Three-index conditions on a few orbitals: aminoborane (H₂BNH₂) with N–H at 1.2 Å, (6e, 6o)

The model geometry is planar C2v, with these bond lengths in Å: B–N 1.39; B–H1, B–H2 1.21; N–H3, N–H4 1.01. Angles: H1–B–N 119°, H3–N–B 123°. From there N–H3 and N–H4 are set to 1.2 Å, the pieces moving rigidly. H is the Coulomb Hamiltonian of 6 electrons in the 6 natural orbitals of a ¹A₁ CASSCF/def2-SVP solution, with 5 inner orbitals (4 a₁, 1 b₂) kept full. This finite model is defined by its integrals in double precision, and its lower bounds say nothing about the continuum.

Orbitals (C2v labels; main atomic weights; outer means beyond the valence shells):
1 (b₁): π(B–N); N 2p 80%, B 2p 19%
2 (a₁): σ(N–H); N 2p 39%, H3/H4 1s 37%
3 (b₂): σ(N–H); N 2p 57%, H3/H4 1s 42%
4 (a₁): σ*(N–H); H3/H4 1s 59%, N 2p 19%
5 (b₂): σ*(N–H); H3/H4 1s 54%, N 2p 40%
6 (b₁): partly outer N p

The determinant Φ with occupations |222000⟩ lies at −81.3806 hartree. E is H's lowest singlet eigenvalue, in millihartree (mEh) from there, and −E will be called the correlation energy. On which orbitals must T1 and T2′ be imposed to mend the DQG lower bound?

Energy bounds are rounded outwards (lower ones down, upper ones up). The gaps and percentages that follow come from the printed numbers.

⟨H⟩ is linear in the one- and two-electron density matrices (the moments), so its minimum under conditions that every state obeys is a lower bound, here certified in interval arithmetic. The minimizing moments are called the optimum. With annihilators a, occupations n = a†a and their total N, ⟨B†B⟩ ≥ 0 for any linear combination B of monomials aa (D), a†a† (Q) or a†a (G). For aaa (T1) or a†aa (T2), the three-electron terms cancel in ⟨B†B + BB†⟩ ≥ 0. T2′ is ⟨B†B + CC†⟩ ≥ 0, where C is of type a†aa and B adds single annihilators to it. The moments are spin-invariant, and obey the sum rules ⟨X(N − 6)⟩ = ⟨XS_z⟩ = 0 for X = 1 or a†a.

Full CI (55 ¹A₁ functions) gives a state Ψ with the leading weights |222000⟩ 0.952, |211110⟩ 0.012, |022002⟩ 0.0078, |220020⟩ 0.0064, |202200⟩ 0.0062, |112101⟩ 0.0059 and occupations 1.971, 1.967, 1.963, 0.037, 0.033, 0.029. Ψ proves E ≤ −89.800 and is numerically exact, so a lower bound's gap to that is its own slack. DQG gives E ≥ −94.49 in 0.03 s, a gap of 4.69 mEh, or 5.2% of the correlation energy.

Restricted to k orbitals, T1 and T2′ are matrices with one row for each operator, or k(2k² − k + 1) spin-adapted rows. The DQG optimum, with (uncertified) occupations 1.967, 1.963, 1.962, 0.037, 0.037, 0.032, violates them by over 10⁻⁵ on 0 of the 15 pairs, 9 of the 20 triples and 15 of the 15 quadruples of orbitals. An eigenvalue is the least value of a condition's mean square over B with coefficients of norm 1. Each line below adds the conditions on one of the most violated sets to DQG, or on all sets of a size at once, as separate matrices.
orbitals | rows | lowest eigenvalue | E ≥ | DQG gap closed
{2,3,5} | 48 | −0.0028 | −94.33 | 3.4%
{3,4,5} | 48 | −0.0024 | −94.27 | 4.7%
{2,3,4} | 48 | −0.0020 | −94.37 | 2.6%
{2,3,4,5} | 116 | −0.0057 | −93.09 | 30%
{1,3,5,6} | 116 | −0.0045 | −93.76 | 16%
{1,2,3,5} | 116 | −0.0028 | −94.31 | 3.8%
{2,3,5,6} | 116 | −0.0028 | −94.32 | 3.6%
all pairs | 210 | – | −94.49 | 0%
all triples | 960 | – | −93.92 | 12%
all quadruples | 1740 | – | −92.00 | 53%

Now grow the best of those quadruples, 2, 3 [σ(N–H)] and 4, 5 [σ*(N–H)], by adding each time the orbital that exposes the lowest eigenvalue. The DQG optimum violates T1 on the set. Take B₁ = a₄↓a₄↑a₃↑ and B₂ = a₅↓a₅↑a₃↑ (braces are anticommutators).
rounded mean of | Ψ | DQG
{B₁†, B₁} = n₃↑n₄↑n₄↓ + (1−n₃↑)(1−n₄↑)(1−n₄↓) = 1 − n₃↑ − n₄↑ − n₄↓ + n₃↑n₄↑ + n₃↑n₄↓ + n₄↑n₄↓ | 0.0159 | 0.0155
{B₂†, B₂} = n₃↑n₅↑n₅↓ + (1−n₃↑)(1−n₅↑)(1−n₅↓) | 0.0033 | 0.0011
{B₁†, B₂} = [n₃↑ + (1−n₃↑)]a†₄↑a†₄↓a₅↓a₅↑ = a†₄↑a†₄↓a₅↓a₅↑ | 0.0063 | 0.0077
In the last column the cross term's size exceeds the Cauchy–Schwarz limit √(0.0155×0.0011) = 0.0041. For B = B₁ − 2B₂, ⟨B†B + BB†⟩ = 0.0155 + 4×0.0011 − 4×0.0077 = −0.0109, against 0.0039 in Ψ.
The DQG optimum violates T2′ on the set. Take B₁ = a†₃↓a₄↑a₃↑ and B₂ = a†₂↓a₅↑a₃↑.
rounded mean of | Ψ | DQG
{B₁†, B₁} = n₃↑(1−n₃↓)n₄↑ + (1−n₃↑)n₃↓(1−n₄↑) = n₃↓ − n₃↑n₃↓ + n₃↑n₄↑ − n₃↓n₄↑ | 0.0103 | 0.0064
{B₂†, B₂} = (1−n₂↓)n₃↑n₅↑ + n₂↓(1−n₃↑)(1−n₅↑) | 0.0034 | −0.0004
{B₁†, B₂} = −[n₃↑ + (1−n₃↑)]a†₂↓a†₄↑a₅↑a₃↓ = −a†₂↓a†₄↑a₅↑a₃↓ | −0.0047 | −0.0051
The last column's −0.0004 for B₂ is already impossible, and the cross term makes it worse. For B = B₁ + B₂, ⟨B†B + BB†⟩ = 0.0064 − 0.0004 − 2×0.0051 = −0.0042, against 0.0043 in Ψ. With 116 rows on {2,3,4,5} (0.06 s), E ≥ −93.09: 30% of the DQG gap is closed.

Adding orbital 1 or 6 would expose an eigenvalue of −0.00067 or −0.00055, so 1 [π(B–N)] is next. The previous optimum violates T1 on the enlarged set. Take B₁ = a₄↑a₁↓a₁↑, B₂ = a₅↑a₃↑a₂↓ and B₃ = a₄↑a₂↓a₂↑, with {B₁†, B₂} = 0.
rounded mean of | Ψ | optimum
{B₁†, B₁} = n₁↑n₁↓n₄↑ + (1−n₁↑)(1−n₁↓)(1−n₄↑) = 1 − n₁↑ − n₁↓ − n₄↑ + n₁↑n₁↓ + n₁↑n₄↑ + n₁↓n₄↑ | 0.02279 | 0.02428
{B₂†, B₂} = n₂↓n₃↑n₅↑ + (1−n₂↓)(1−n₃↑)(1−n₅↑) | 0.00394 | 0.00458
{B₃†, B₃} = n₂↑n₂↓n₄↑ + (1−n₂↑)(1−n₂↓)(1−n₄↑) | 0.00354 | 0.00316
{B₁†, B₃} = [n₄↑ + (1−n₄↑)]a†₁↑a†₁↓a₂↓a₂↑ = a†₁↑a†₁↓a₂↓a₂↑ | 0.00235 | 0.00380
{B₂†, B₃} = −[n₂↓ + (1−n₂↓)]a†₃↑a†₅↑a₄↑a₂↑ = −a†₃↑a†₅↑a₄↑a₂↑ | −0.00327 | −0.00366
For B = B₁ − 4B₂ − 5B₃, the last column gives ⟨B†B + BB†⟩ = 0.02428 + 16×0.00458 + 25×0.00316 − 10×0.00380 − 40×0.00366 = −0.00784, against 0.02003 in Ψ.
The previous optimum violates T2′ on the enlarged set. Take B₁ = a†₂↓a₄↑a₁↑, B₂ = a†₁↓a₅↑a₃↑ and B₃ = a†₁↓a₄↑a₂↑, with {B₁†, B₂} = 0.
rounded mean of | Ψ | optimum
{B₁†, B₁} = n₁↑(1−n₂↓)n₄↑ + (1−n₁↑)n₂↓(1−n₄↑) = n₂↓ − n₁↑n₂↓ + n₁↑n₄↑ − n₂↓n₄↑ | 0.01897 | 0.02003
{B₂†, B₂} = (1−n₁↓)n₃↑n₅↑ + n₁↓(1−n₃↑)(1−n₅↑) | 0.00442 | 0.00446
{B₃†, B₃} = (1−n₁↓)n₂↑n₄↑ + n₁↓(1−n₂↑)(1−n₄↑) | 0.00288 | 0.00301
{B₁†, B₃} = −[n₄↑ + (1−n₄↑)]a†₁↑a†₁↓a₂↓a₂↑ = −a†₁↑a†₁↓a₂↓a₂↑ | −0.00235 | −0.00380
{B₂†, B₃} = [(1−n₁↓) + n₁↓]a†₃↑a†₅↑a₄↑a₂↑ = a†₃↑a†₅↑a₄↑a₂↑ | 0.00327 | 0.00366
For B = B₁ − 3B₂ + 4B₃, the last column gives ⟨B†B + BB†⟩ = 0.02003 + 9×0.00446 + 16×0.00301 − 8×0.00380 − 24×0.00366 = −0.00991, against 0.00755 in Ψ. With 230 rows on {1,2,3,4,5} (0.1 s), E ≥ −92.70: 38% of the DQG gap is closed.

Orbital 6 [partly outer N p] comes last. The previous optimum violates T1 on the enlarged set. Take B₁ = a₆↑a₅↑a₃↓, B₂ = a₆↑a₄↑a₂↓ and B₃ = a₆↓a₆↑a₁↑.
rounded mean of | Ψ | optimum
{B₁†, B₁} = n₃↓n₅↑n₆↑ + (1−n₃↓)(1−n₅↑)(1−n₆↑) = 1 − n₃↓ − n₅↑ − n₆↑ + n₃↓n₅↑ + n₃↓n₆↑ + n₅↑n₆↑ | 0.0082 | 0.0090
{B₂†, B₂} = n₂↓n₄↑n₆↑ + (1−n₂↓)(1−n₄↑)(1−n₆↑) | 0.0059 | 0.0062
{B₃†, B₃} = n₁↑n₆↑n₆↓ + (1−n₁↑)(1−n₆↑)(1−n₆↓) | 0.0004 | 0.0002
{B₁†, B₂} = [n₆↑ + (1−n₆↑)]a†₃↓a†₅↑a₄↑a₂↓ = a†₃↓a†₅↑a₄↑a₂↓ | 0.0047 | 0.0052
{B₁†, B₃} = −[n₆↑ + (1−n₆↑)]a†₃↓a†₅↑a₆↓a₁↑ = −a†₃↓a†₅↑a₆↓a₁↑ | 0.0003 | 0.0017
{B₂†, B₃} = −[n₆↑ + (1−n₆↑)]a†₂↓a†₄↑a₆↓a₁↑ = −a†₂↓a†₄↑a₆↓a₁↑ | −0.0006 | −0.0017
For B = B₁ − B₂ − 2B₃, the last column gives ⟨B†B + BB†⟩ = 0.0090 + 0.0062 + 4×0.0002 − 2×0.0052 − 4×0.0017 − 4×0.0017 = −0.0080, against 0.0027 in Ψ.
The previous optimum violates T2′ on the enlarged set. Take B₁ = a†₆↓a₆↑a₂↑ and B₂ = a†₄↓a₆↑a₁↑.
rounded mean of | Ψ | optimum
{B₁†, B₁} = n₂↑n₆↑(1−n₆↓) + (1−n₂↑)(1−n₆↑)n₆↓ = n₆↓ + n₂↑n₆↑ − n₂↑n₆↓ − n₆↑n₆↓ | 0.0069 | 0.0058
{B₂†, B₂} = n₁↑(1−n₄↓)n₆↑ + (1−n₁↑)n₄↓(1−n₆↑) | 0.0006 | 0.0003
{B₁†, B₂} = −[n₆↑ + (1−n₆↑)]a†₂↑a†₄↓a₆↓a₁↑ = −a†₂↑a†₄↓a₆↓a₁↑ | 0.0011 | 0.0023
In the last column the cross term's size exceeds the Cauchy–Schwarz limit √(0.0058×0.0003) = 0.0013. For B = B₁ − 2B₂, ⟨B†B + BB†⟩ = 0.0058 + 4×0.0003 − 4×0.0023 = −0.0022, against 0.0049 in Ψ. With 402 rows on {1,2,3,4,5,6} (0.2 s), E ≥ −90.108: 93% of the DQG gap is closed, and 0.308 mEh (0.34% of the correlation energy) is left.

Leaving one orbital out loses part of the full gain, from DQG to T1 and T2′ on all orbitals:
orbital | occupation in Ψ | E ≥ | share of the full gain lost
1 [π(B–N)] | 1.971 | −92.80 | 61%
2 [σ(N–H)] | 1.967 | −93.25 | 72%
3 [σ(N–H)] | 1.963 | −93.15 | 69%
4 [σ*(N–H)] | 0.037 | −93.21 | 71%
5 [σ*(N–H)] | 0.033 | −92.96 | 65%
6 [partly outer N p] | 0.029 | −92.70 | 59%